Four charged spinless bosons on a sphere around a monopole

Four charged spinless bosons move on a continuous sphere of radius R = 2 bohr, pierced evenly by two flux quanta (all Landau levels, no Zeeman term). In units of R and ħ²/mR², and with kinetic momenta π, H = Σ½πᵢ² + ΣV over six pairs, with V = 2/r along the chord r. E is the lowest level with L = 2.

Bounds are rounded outwards (lower ones down, upper ones up); a tiny safety margin can shift even round values. Gaps come from the printed numbers.

Shells l = 1, 2, 3, 4, … have energies 0.5, 2.5, 5.5, 9.5, … This symmetry first occurs in the configuration (1)⁴, and has 1, 2, 4, 2, 2, 5, 2, … multiplets at kinetic energies 2, 4, 6, 7, 8, 9, 10, … So r ≤ 2 gives E ≥ 2 + 6 × 1 = 8.

In Legendre polynomials 1/r = ΣPₖ and r = 4/3 − (4/5)P₁ − (4/21)P₂ − (4/45)P₃ − … By exchange symmetry and angular momentum J, that state and the first of some other symmetries have these numbers of pairs.
pair | J | ⟨1/r⟩ = ⟨P₀⟩ + ⟨P₁⟩ + … | ⟨r⟩ | L = 2 | L = 0 | L = 4 | L = 5
(1)², symmetric | 0 | 1 − 1/2 + 1/10 = 3/5 | 12/7 | 7/3 | 10/3 | 0 | 0
(1)², symmetric | 2 | 1 + 1/4 + 1/100 = 63/50 | 198/175 | 11/3 | 8/3 | 6 | 3
(1)(2), symmetric | 3 | 1 + 7/15 + 3/35 + 1/245 = 1144/735 | 416/441 | 0 | 0 | 0 | 3
For L = 2, first order is 2 + 2 × (1.4000 + 4.6200), so E ≤ 14.041. Bazley's V ≥ Π(ΠV⁻¹Π)⁻¹Π, with Π projecting on this configuration, puts 1/⟨r⟩ for ⟨1/r⟩, giving 2 + 2 × (1.3611 + 3.2407) ≈ 11.204, but the untouched levels start at 4, so only that much is proved.

Projecting V + c on all products under a kinetic cut leaves the others above cut − 6c. For example 1/(V + 2.4) ≈ 0.246 − 0.0728P₁ − 0.0407P₂ − 0.0258P₃ − … Against Rayleigh–Ritz there, relative to the Coulomb shift 10.1:
cut | multiplets | c | lower | upper | gap | time
6 | 3 | 0 | 6.000 | 12.971 | 69% | 10 ms
7 | 7 | 0 | 7.000 | 12.500 | 54% | 20 ms
11 | 18 | 0 | 11.000 | 12.250 | 12% | 40 ms
14 | 37 | 0.3 | 11.889 | 12.146 | 2.5% | 90 ms
20 | 86 | 1.3 | 11.941 | 12.108 | 1.7% | 0.23 s
27 | 191 | 2.4 | 11.975 | 12.087 | 1.1% | 4.1 s (with set-up for all rows)
At the last cut c = 0 would give 11.950. Altogether 11.975 ≤ E ≤ 12.087. In the trial state's main configurations, the projected (and trial) state has weight 0.720 (0.685) in (1)⁴, 0.195 (0.208) in (1)³(2), 0.057 (0.066) in (1)²(2)², 0.008 (0.011) in (1)³(3) and 0.008 (0.011) in (1)²(2)(3), and its pairs average P₁ ≈ −0.181 (−0.186), P₂ ≈ −0.044 (−0.053) and P₃ ≈ −0.0003 (−0.002).

The same method encloses those other symmetries' lowest levels.
symmetry | first in | first order | lowest level | against E
L = 0 | (1)⁴ | 2 + 2 × (2.0000 + 3.3600) ≈ 12.720 | [11.62, 11.78] | 0.195 to 0.467 below
L = 4 | (1)⁴ | 2 + 2 × (7.5600) ≈ 17.120 | [13.13, 13.31] | 1.043 to 1.335 above
L = 5 | (1)³(2) | 4 + 2 × (3.7800 + 4.6694) ≈ 20.899 | [16.21, 16.51] | 4.123 to 4.535 above